Ground state of 20 particles with the Yukawa repulsion exp(−r)/r in a 2D Mexican-hat trap

20 identical classical particles move in 2 dimensions, each with the energy U = ρ⁴/4 − ρ²/2 at distance ρ from the centre. Each of the 190 pairs adds v = exp(−r)/r, with r the straight-line distance. Enclose the lowest energy E₀ over all configurations.

Bounds, including the cost of any other n, are rounded outwards (lower ones down, upper ones up). Gaps come from the printed bounds.

The tangent in r² at r = 2.03 gives v ≥ 0.16271 − 0.023786r² (rounded outwards). As Σ_pairs r² ≤ 20 Σρ², each particle is left with U − 0.47572ρ² ≥ −0.95203, and E₀ ≥ 11.8. A regular 20-gon at ρ = 1.58 has the distances 0.494, 0.976, 1.435, 1.857, 2.234, 2.556, 2.816, 3.005, 3.121, 3.16. Unrounded, they give v = 1.234, 0.3857, 0.1660, 0.08403, 0.04791, 0.03034, 0.02126, 0.01648, 0.01413, 0.01343, with U = 0.3098, so E₀ ≤ 46.33.

The best of 600 numerical descents (one mirror line), with its particles grouped by ρ, and with distances and energies from the unrounded positions:
particles | ρ | azimuths φ (°) | nearest r | ΣU | Σv within
1 | 0.005 | 180 | 0.964 | −0.00001 | 0
6 | 0.967 | 30 90 150 210 270 330 | 0.76 to 0.78 | −1.49365 | 3.25506
13 | 1.64 to 1.72 | 0 28 56 83 111 138 167 193 222 249 277 304 332 | 0.76 to 0.8 | 7.61762 | 10.19428
Pairs between rows add 2.35949 (1 with 2), 1.44234 (1 with 3), 13.56054 (2 with 3). The total, verified and rounded up, gives E₀ ≤ 36.9357.

Let K(x, x′) = Σ_m K_m(ρ, ρ′) cos m(φ − φ′). If each K_m is a positive semidefinite form in a few functions of ρ, then Σ_ij K, with i = j included, is a sum of squares. Subtracting it and sharing the one-body terms among the pairs gives E₀ ≥ 190 min [v − 2K(x, x′) + W(x) + W(x′)] with W = [U − K(x, x)]/19. With functions adapted to the trial configuration above, a semidefinite program picks K at sampled positions, and the minimum is then bounded rigorously on small cells, and far out by the growth of U. Its dual, the relaxed optimum, is a pair distribution that no configuration need have. The table gives its (uncertified) particle count and mean ρ in zones cut midway between the rows above. Gaps are relative to 20a|v′(a)| = 21.1, with a = 0.775 the median nearest distance.
functions for m = 0, 1, … | relaxed optimum | lower bound | gap | seconds
3 2 1 1 1 | 0.72 at 0.31, 5.38 at 1.11, 13.9 at 1.56 | 29.02 | 38% | 5.7
4 3 2 2 1 1 1 | 1.73 at 0.4, 3.04 at 1.16, 15.23 at 1.57 | 33.50 | 16% | 6.7
6 4 3 3 3 2 2 1 1 1 1 | 0.11 at 0.37, 5.28 at 0.82, 14.61 at 1.64 | 36.174 | 3.6% | 8.5
7 6 5 5 4 4 4 3 3 2 2 2 1 1 1 | 0.76 at 0.01, 6.08 at 0.95, 13.16 at 1.68 | 36.8766 | 0.28% | 11
10 8 8 7 7 6 6 5 5 4 4 4 3 3 2 2 2 2 1 1 1 | 0.92 at ≈0, 6.01 at 0.96, 13.07 at 1.68 | 36.9042 | 0.15% | 37

A harmonic costs nothing on a thin ring where its own sum vanishes. On the trial's largest row, the unrounded angles give Σ_ij cos m(φ − φ′) = 4×10⁻⁵, 3×10⁻⁷, 0, 8×10⁻⁹, 5×10⁻⁶, 0.13, 0.17, 1×10⁻⁷, 1×10⁻⁷, 2×10⁻⁹, 9×10⁻⁶, 0.003, 167.8, 0.01 for m = 1 to 14. Most of the best kernel's gap of 0.0315 is lost in passing from sampled positions to whole cells.

The number n of particles with ρ < 0.5 is 1 in the trial and 0.92 in the best kernel's relaxed optimum. Once n is fixed, pairs with two, one or no particles there can have separate minima. For n = 1 a new kernel gives 19 × 0.1978011 + 171 × 0.1938469 ≥ 36.9060. One more kernel is made for n = 0 and one for n = 2 to 20 together (113 s in all), and each n takes the best bound from any kernel, the earlier ones included:
n | E, at least
0 | 36.9364
1 | 36.9060
2 | 37.1160
3 | 37.3342
4 to 20 | 37.5398
Every ground state thus has n = 1, and any other n costs at least 0.0007 more. In all, 36.9060 ≤ E₀ ≤ 36.9357, a gap of 0.14% against the tangent's 119%.